A waveguide of width 3 with two bulges

x | 0 | 3 | 4 | 5 | 7 | 10 | 16 | 20 | 24
ceiling | 3 | 2 | 2 | 2 | −1 | −2 | −3 | −1 | −4
floor | 0 | −1 | −1 | −3 | −3 | −4 | −6 | −5 | −7

Two hard walls run straight between these heights, and level beyond them. Bound the eigenvalues λₙ of −∇² below the continuum.

Bounds are rounded outwards (lower ones down, upper ones up), and all levels with the potential V are rounded down. Gaps and percentages come from the printed numbers.

The continuum's edge is π²/9 = 1.096623. A cross-section of width w costs at least V = π²/w², so the lowest level of −f″ + Vf is a lower bound. Trial states f(x) times the local transverse ground state instead see W = V + (π²(a² + ab + b²)/3 + (a − b)²/4)/w², where a and b are the floor's and ceiling's slopes. So every level of −f″ + Wf is an upper bound (Born–Huang).

x | w | a, b | Ww²
0 to 3 | 3 | −1/3, −1/3 | 10π²/9 = 10.97
3 to 4 | 3 | 0, 0 | π² = 9.870
4 to 5 | 3 to 5 | −2, 0 | 7π²/3 + 1 = 24.03
5 to 7 | 5 to 2 | 0, −3/2 | 7π²/4 + 9/16 = 17.83
7 to 10 | 2 | −1/3, −1/3 | 10π²/9 = 10.97
10 to 16 | 2 to 3 | −1/3, −1/6 | 115π²/108 + 1/144 = 10.52
16 to 20 | 3 to 4 | 1/4, 1/2 | 55π²/48 + 1/64 = 11.32
20 to 24 | 4 to 3 | −1/2, −3/4 | 67π²/48 + 1/64 = 13.79

At the energy edge − κ², the solution that decays on the left starts with f′/f = κ. By Sturm, a level lies lower exactly if f has a node or ends with f′/f < −κ. In unit steps, integrate with each step's least V at κ = 0.56, and with its largest W at κ = 0.11. The integration carries unrounded values.

to x | w there | least V | f′/f | largest W | f′/f
1 | 3 | 1.097 | 0.560 | 1.218 | 0.216
2 | 3 | 1.097 | 0.560 | 1.218 | 0.285
3 | 3 | 1.097 | 0.560 | 1.218 | 0.325
4 | 3 | 1.097 | 0.560 | 1.097 | 0.254
5 | 5 | 0.395 | 0.068 | 2.670 | 1.131
6 | 7/2 | 0.395 | −0.352 | 1.456 | 0.728
7 | 2 | 0.806 | −0.506 | 4.459 | 1.797
8 | 2 | 2.467 | 0.921 | 2.742 | 1.320
9 | 2 | 2.467 | 1.265 | 2.742 | 1.290
10 | 2 | 2.467 | 1.295 | 2.742 | 1.287
11 | 13/6 | 2.102 | 1.163 | 2.629 | 1.246
12 | 7/3 | 1.813 | 1.033 | 2.240 | 1.094
13 | 5/2 | 1.579 | 0.914 | 1.932 | 0.946
14 | 8/3 | 1.388 | 0.805 | 1.683 | 0.807
15 | 17/6 | 1.229 | 0.702 | 1.479 | 0.674
16 | 3 | 1.097 | 0.603 | 1.310 | 0.543
17 | 13/4 | 0.934 | 0.474 | 1.258 | 0.467
18 | 7/2 | 0.806 | 0.338 | 1.072 | 0.310
19 | 15/4 | 0.702 | 0.189 | 0.924 | 0.106
20 | 4 | 0.617 | 0.011 | 0.805 | −0.181
21 | 15/4 | 0.617 | −0.164 | 0.981 | −0.356
22 | 7/2 | 0.702 | −0.297 | 1.126 | −0.486
23 | 13/4 | 0.806 | −0.389 | 1.306 | −0.510
24 | 3 | 0.934 | −0.389 | 1.532 | −0.215

The first ends above −0.56 with no node, so no level is below 0.7830. The second ends below −0.11, so λ₁ ≤ 1.085. These and finer steps give these levels, where with V only the first is a bound:

step | levels with V | with W
1 | 0.7871, 0.8392, 1.0746 | 1.0834
1/4 | 0.8198, 0.9499, 1.096591 | 1.0297
1/32 | 0.8304, 0.9908 | 1.0156

Cutting off a lead 1.5 widths down with a Robin wall of coefficient κ leaves a tail that costs at least its threshold minus κ². So λₙ is at least the smaller of that and the cut region's n-th level, which finite elements bound by Lehmann–Goerisch. The same functions, with tails that decay at the rate κ, give upper bounds. Binding is the edge minus the upper bound.

n | κ | lower | upper | binding/edge | gap/binding
1 | 0.3645 | 0.963706 | 0.963712 | 12.1% | 0.0045%

Neumann cuts at x = 0 and 24 leave level 2 at or above 1.219, so exactly one level lies below the edge. Of the binding energy of λ₁, in steps of 1/32, V gives 200%, and W gives 61%. The stepped V also has one spurious level.